Sharing the kinetic energy among the terms of a Coulomb-plus-logarithmic potential for bottomonium

In the continuum in three dimensions, H = −0.2∇² + V(r), in GeV and GeV⁻¹, for two quarks of mass 5, with V(r) = −0.1/r + 0.6 ln r. Bound the lowest level E for ℓ = 0, ℓ = 1 and ℓ = 3 by splitting H into two one-term problems. Errors, in brackets, are relative to the kinetic energy.

Bounds are rounded outwards (lower ones down, upper ones up), and the scaled levels ε are rounded down. Errors come from the printed numbers.

Give each term a share x of T = −0.2∇². The lowest level of a sum is at least the sum of the lowest levels, which by scaling are 0.05ε/x for −0.1/r and 0.6[ε − ½ ln(3/x)] for 0.6 ln r. Each ε is the level for coefficients of unit size. It depends on λ, where the centrifugal term is (λ² − ¼)/r². For −1/r, ε = −1/(1 + 2λ)². Validated node counts bound ε from below in the other cases. The best shares make ⟨T⟩ equal in the pieces' own ground states. Next, λ²/r² can have its own shares y, so that a piece's kinetic part is proportional to x(−d²/dr² − 1/(4r²)) + yλ²/r², and its own λ is λ√(y/x). The best y make the pieces agree on ⟨1/r²⟩ too. Moments are uncertified, as is a piece's slack, which is its energy in the true state minus its lowest level. Errors are measured from the middle of the true level's interval.

For ℓ = 0, λ = 0.5, and the true level has 0.170864 < E < 0.170865, ⟨T⟩ ≈ 0.367 and ⟨1/r²⟩ ≈ 3.09. With ε = −0.25 and 1.04433, equal shares give −0.0250 + 0.0891, or E ≥ 0.064 (29%), and ⟨T⟩ ≈ 0.0500 and 0.600. Shares 0.184 and 0.816 give −0.06793 + 0.23601, or E ≥ 0.1680 (0.78%), with ⟨T⟩ ≈ 0.369 and 0.368, and ⟨1/r²⟩ ≈ 3.69 and 2.99. With both kinds of share:
term | x | y | own λ | ε | level | ⟨1/r²⟩ | share of slack
−0.1/r | 0.13 | 0.252 | 0.69614 | −0.174733 | −0.067205 | 3.10 | 85%
0.6 ln r | 0.87 | 0.748 | 0.46362 | 1.01431 | 0.237224 | 3.11 | 15%
This sums to E ≥ 0.17001 (0.23%), so y removes 70% of the error. The radial function exp(−½(r/b)²) has ⟨H⟩ ≈ 0.3/b² − 0.112838/b + 0.010947 + 0.6 ln b. At b = 0.91 that is 0.3623 − 0.1240 − 0.0456, so E ≤ 0.193 (6.0%). The radial function exp(−½(r/b)^1.4) has ⟨H⟩ ≈ 0.143226/b² − 0.0828828/b + 0.219008 + 0.6 ln b. At b = 0.625 that is 0.366659 − 0.132612 − 0.062994, so E ≤ 0.17106 (0.053%).

For ℓ = 1, λ = 1.5, and the true level has 0.5930843 < E < 0.5930844, ⟨T⟩ ≈ 0.332 and ⟨1/r²⟩ ≈ 0.503. With ε = −0.0625 and 1.64114, equal shares give −0.0063 + 0.4472, or E ≥ 0.440 (46%), and ⟨T⟩ ≈ 0.0125 and 0.600. Shares 0.097 and 0.903 give −0.032216 + 0.624490, or E ≥ 0.59227 (0.25%), with ⟨T⟩ ≈ 0.332 and 0.332, and ⟨1/r²⟩ ≈ 0.554 and 0.499. With both kinds of share:
term | x | y | own λ | ε | level | ⟨1/r²⟩
−0.1/r | 0.058 | 0.114 | 2.1030 | −0.0368984 | −0.0318090 | 0.501
0.6 ln r | 0.942 | 0.886 | 1.4547 | 1.62053 | 0.6248093 | 0.503
This sums to E ≥ 0.593000 (0.025%), so y removes 90% of the error. The radial function r exp(−½(r/b)^1.4) has ⟨H⟩ ≈ 0.19606056/b² − 0.0489105/b + 0.4827779 + 0.6 ln b. At b = 0.769 that is 0.3315412 − 0.0636027 + 0.3251793, so E ≤ 0.593118 (0.010%).

For ℓ = 3, λ = 3.5, and the true level has 1.01010593 < E < 1.01010594, ⟨T⟩ ≈ 0.316 and ⟨1/r²⟩ ≈ 0.107. With ε = −0.015625 and 2.28414, equal shares give −0.0016 + 0.8330, or E ≥ 0.831 (57%), and ⟨T⟩ ≈ 0.00313 and 0.600. Shares 0.0497 and 0.9503 give −0.015719 + 1.025607, or E ≥ 1.00988 (0.071%), with ⟨T⟩ ≈ 0.316 and 0.316, and ⟨1/r²⟩ ≈ 0.113 and 0.107. With both kinds of share:
term | x | y | own λ | ε | level | ⟨1/r²⟩
−0.1/r | 0.027 | 0.0539 | 4.9452 | −0.00843177 | −0.01561439 | 0.107
0.6 ln r | 0.973 | 0.9461 | 3.4513 | 2.27251 | 1.02571095 | 0.107
This sums to E ≥ 1.0100965 (0.0030%), so y removes 96% of the error. The radial function r³ exp(−½(r/b)^1.4) has ⟨H⟩ ≈ 0.278466/b² − 0.0293065/b + 0.7632698 + 0.6 ln b. At b = 0.939 that is 0.3158210 − 0.0312103 + 0.7255059, so E ≤ 1.010117 (0.0035%).